Adsorbed layer on the lattice of coupled ladders, with V₁, V₁′, V₂ and W

The infinite lattice of coupled ladders has sites (0,0), (3,0), repeated with periods (0,3) and (7,0), with metric R² = x² + y². Each site has an occupation n = 0 or 1, and H = Σ V nᵢnⱼ + Σ W nᵢnⱼnₖ, counting each pair once, with couplings labelled by symmetry class. The particles model adatoms on the atoms of a dimer-row reconstruction, ignoring any lower symmetry of the substrate. W acts on every image of the right triangle (0,0), (3,0), (0,3) (2 per site).

class | R² | example | pairs per site
1 | 9 | (0,0) to (0,3) | 1
1′ | 9 | (0,0) to (3,0) | 1/2
2 | 16 | (−4,0) to (0,0) | 1/2

Bound the least energy per site E₀ at each coverage θ from 0 to 1, for (V₁, V₁′, V₂, W) = (6, −1, 4, 1), (3, 2, 1, 1) and (12, 5, −13, 4).

With spatial averages θ = ⟨n⟩, P = ⟨nᵢnⱼ⟩ and T = ⟨nᵢnⱼnₖ⟩, the energy per site is E = V₁P₁ + (1/2)V₁′P₁′ + (1/2)V₂P₂ + 2WT. An inequality that holds in every state of a small cluster can be averaged over all the cluster's symmetry images. That makes it a linear constraint on these moments in any configuration, periodic or not. Below, a, b, c, … are the values on a cluster's sites, in order, and brackets give the classes of their pairs. Coexisting domains of two structures attain the chord between their points (θ, E). Kanamori's method proves a chord to be E₀ by writing E minus the chord as a sum of nonnegative terms.

For (6, −1, 4, 1), E = 6P₁ − (1/2)P₁′ + 2P₂ + 2T. A search of periodic cells suggests these structures, with moments (θ, P₁, P₁′, P₂, T):
I: the empty lattice; (0, 0, 0, 0, 0); E = 0
II: particles only where x + 7y ≡ 0, 3 mod 14 (4-site cell); (1/2, 0, 1/2, 0, 0); E = −1/4
III: vacancies only where 2x + 7y ≡ 0 mod 14 (4-site cell); (3/4, 1/2, 1/2, 1/2, 1/4); E = 17/4
IV: the full lattice; (1, 1, 1, 1, 1); E = 19/2

On the right triangle a (0,0), b (3,0), c (0,3) [ac in class 1; ab in 1′; abc in T], L₁ = ⟨a(1−b)(1−c)⟩ = θ − P₁ − P₁′ + T ≥ 0.
Chord I–II is exact, as E + (1/2)θ = (1/2)L₁ + (13/2)P₁ + 2P₂ + (3/2)T ≥ 0.
On (−4,0), (0,0) [in class 2], L₂ = ⟨(1−a)(1−b)⟩ = 1 − 2θ + P₂ ≥ 0.
On (0,0), (0,3) [in class 1], L₃ = ⟨(1−a)(1−b)⟩ = 1 − 2θ + P₁ ≥ 0.
On the square a (0,0), b (3,0), c (0,3), d (3,3), add these lines, whose means follow the arrows:
  −(a + b + c + d) → −4θ
  abc + abd + acd + bcd → 4T
Over 2⁴ states the least sum is −2, so L₄ = 1 − 2θ + 2T ≥ 0.
Chord II–III is exact, as E − (18θ − 37/4) = (1/2)L₁ + 2L₂ + (13/2)L₃ + (3/4)L₄ ≥ 0.
On (0,0), (3,0) [in class 1′], L₅ = ⟨(1−a)(1−b)⟩ = 1 − 2θ + P₁′ ≥ 0.
Chord III–IV is exact, as E − (21θ − 23/2) = 2L₁ + 2L₂ + 8L₃ + (3/2)L₅ ≥ 0.

So at chemical potential μ the ground state has θ = 1/2 for −1/2 < μ < 18 and θ = 3/4 for 18 < μ < 21. A linear program at fixed θ also bounds E₀, starting from the range that the one-site moment leaves each term alone (Fréchet's inequalities). The table gives its bound at the θ of II and III as larger clusters are admitted, and the worst gap there, relative to the 19/8 by which II beats a random arrangement with the same θ, which has E = 17/8.

θ | 1/2 | 3/4 | gap
each term alone (Fréchet) | −1/4 | 33/8 | 5.3%
plus L on ≤ 3 sites | −1/4 | 17/4 | 0
plus L on ≤ 4 sites | −1/4 | 17/4 | 0

For (3, 2, 1, 1), E = 3P₁ + P₁′ + (1/2)P₂ + 2T. The candidates are:
I: θ = 0, E = 0
V: particles only where 2x + 7y ≡ 0, 13 mod 14 (4-site cell); (1/2, 0, 0, 0, 0); E = 0
III: θ = 3/4, E = 11/4
IV: θ = 1, E = 13/2

Chord I–V is exact, as E = 3P₁ + P₁′ + (1/2)P₂ + 2T ≥ 0.
Chord V–III is exact, as E − (11θ − 11/2) = (1/2)L₂ + 3L₃ + L₄ + L₅ ≥ 0.
Chord III–IV is exact, as E − (15θ − 17/2) = 2L₁ + (1/2)L₂ + 5L₃ + 3L₅ ≥ 0.
So θ = 1/2 for 0 < μ < 11 and θ = 3/4 for 11 < μ < 15.

For (12, 5, −13, 4), E = 12P₁ + (5/2)P₁′ − (13/2)P₂ + 8T. The candidates are:
I: θ = 0, E = 0
VI: particles only where x + y ≡ 0 mod 2 (4-site cell); (1/2, 0, 0, 1/2, 0); E = −13/4
VII: vacancies only where 2x + y ≡ 0 mod 4 (8-site cell); (3/4, 1/2, 1/2, 3/4, 1/4); E = 35/8
IV: θ = 1, E = 16

On the sites of L₂, L₆ = ⟨a(1−b)⟩ = θ − P₂ ≥ 0.
Chord I–VI is exact, as E + (13/2)θ = (13/2)L₆ + 12P₁ + (5/2)P₁′ + 8T ≥ 0.
Chord VI–VII is exact, as E − ((61/2)θ − 37/2) = 12L₃ + 4L₄ + (5/2)L₅ + (13/2)L₆ ≥ 0.
Chord VII–IV is exact, as E − ((93/2)θ − 61/2) = 8L₁ + 20L₃ + (21/2)L₅ + (13/2)L₆ ≥ 0.
So θ = 1/2 for −13/2 < μ < 61/2 and θ = 3/4 for 61/2 < μ < 93/2.

The searches whose results were kept took 0.6 s.